Three strictly correlated electrons in a dot of 14 squares

In the continuous plane, the density ρ is constant on unit squares, listed with their lowest corners: A (0,0) 0.3, B (0,1) 0.1, C (1,1) 0.3, D (0,2) 0.1, E (1,2) 0.1, F (2,2) 0.3, G (3,2) 0.4, H (1,3) 0.1, J (2,3) 0.1, K (3,3) 0.3, L (1,4) 0.3, M (2,4) 0.1, P (3,4) 0.2, Q (2,5) 0.3. Pairs at distance d repel with w = 1/d. V is the least mean repulsion of any plan, a joint distribution of the 3 positions with density ρ.

Bounds on V are rounded outwards (lower ones down, upper ones up). Gaps come from the printed numbers.

With ∫rρ = (6.6, 9.1) and ∫r²ρ = 52.400, the mean d² of a pair is at most (52.400 − 126.37/3) ≈ 10.28, which would need a fixed centre of mass. As w is falling and convex in d², V ≥ 0.935.

A plan on cell centres becomes a continuous one, with the same distances, when all particles slide together across their cells. This one gives V ≤ 1.113:
probability | cells | d² | repulsion, rounded
0.1 | AFM | 8, 20, 4 | 0.354 + 0.224 + 0.500 = 1.078
0.2 | AFP | 8, 25, 5 | 0.354 + 0.200 + 0.447 = 1.001
0.1 | BGJ | 10, 8, 2 | 0.316 + 0.354 + 0.707 = 1.377
0.3 | CKL | 8, 9, 5 | 0.354 + 0.333 + 0.447 = 1.134
0.1 | DGQ | 9, 13, 10 | 0.333 + 0.277 + 0.316 = 0.926
0.1 | EGQ | 4, 10, 10 | 0.500 + 0.316 + 0.316 = 1.132
0.1 | GHQ | 5, 10, 5 | 0.447 + 0.316 + 0.447 = 1.210

For a lower bound, take any plan and round each coordinate up or down at random, independently and without bias, to a mesh of spacing h. That adds a variance of h²/6 on average, so if w″ ≤ κ the repulsion rises by at most κh²/6 for each pair and axis, or κh² in all. Lowering 1/d to (3c² − d²)/(2c³) for d < c makes κ = 2/c³. Whatever the plan, each cell's weight goes equally to its corners, giving node occupations m. So for any potential u on the nodes, the rounded plan costs at least the mesh bound, Σmu + min(repulsion − Σu), minimized over all their configurations. For h = 1 and c = 2.9, with an optimal u rounded:
y = 0, x = 0, 1: m = 0.075, 0.075; u = 0, 0.061
y = 1, x = 0, 1, 2: m = 0.1, 0.175, 0.075; u = 0.084, 0.189, 0.214
y = 2, x = 0, 1, 2, 3, 4: m = 0.05, 0.15, 0.175, 0.175, 0.1; u = 0.161, 0.302, 0.388, 0.369, 0.254
y = 3, x = 0, 1, 2, 3, 4: m = 0.025, 0.075, 0.15, 0.275, 0.175; u = 0.186, 0.36, 0.461, 0.433, 0.313
y = 4, x = 1, 2, 3, 4: m = 0.1, 0.15, 0.175, 0.125; u = 0.316, 0.4, 0.39, 0.295
y = 5, x = 1, 2, 3, 4: m = 0.075, 0.175, 0.15, 0.05; u = 0.2, 0.269, 0.269, 0.176
y = 6, x = 2, 3: m = 0.075, 0.075; u = 0.119, 0.104
Rounded down, Σmu is 0.8726 and the minimum is 0.1016, with particles at (1, 2), (4, 3) and (2, 5).

Finer meshes, with upper bounds from sliding plans across cells of side h (the best of which stands for V in gap/V), give
h | nodes | c | mesh bound | κh², rounded up | V ≥ | V ≤ | gap/V | time
1 | 25 | 2.9 | 0.974 | 0.083 | 0.891 | 1.113 | 21% | 0.02 s
1/2 | 77 | 2.5 | 1.027 | 0.032 | 0.995 | 1.072 | 7.2% | 0.08 s
1/3 | 157 | 2.4 | 1.038 | 0.017 | 1.021 | 1.066 | 4.2% | 0.4 s
1/4 | 265 | 2.3 | 1.0462 | 0.0103 | 1.0359 | 1.0630 | 2.5% | 2 s

Averages over the finest plan (uncertified):
one electron in | the others' centre | nearest neighbour
A, around (0.5, 0.5) | (2.8, 3.6) | 3.1
B, around (0.5, 1.5) | (2.8, 3.6) | 2.9
C, around (1.5, 1.5) | (2.6, 4.1) | 2.6
D, around (0.5, 2.5) | (3.1, 3.4) | 2.7
E, around (1.5, 2.5) | (3.1, 4.0) | 2.3
F, around (2.5, 2.5) | (1.9, 3.0) | 2.2
G, around (3.5, 2.5) | (1.6, 3.3) | 2.3
H, around (1.5, 3.5) | (2.9, 2.8) | 2.2
J, around (2.5, 3.5) | (2.1, 2.7) | 2.3
K, around (3.5, 3.5) | (1.6, 3.0) | 2.3
L, around (1.5, 4.5) | (2.6, 2.4) | 2.4
M, around (2.5, 4.5) | (1.7, 1.9) | 2.3
P, around (3.5, 4.5) | (1.6, 2.1) | 2.3
Q, around (2.5, 5.5) | (2.2, 2.4) | 2.7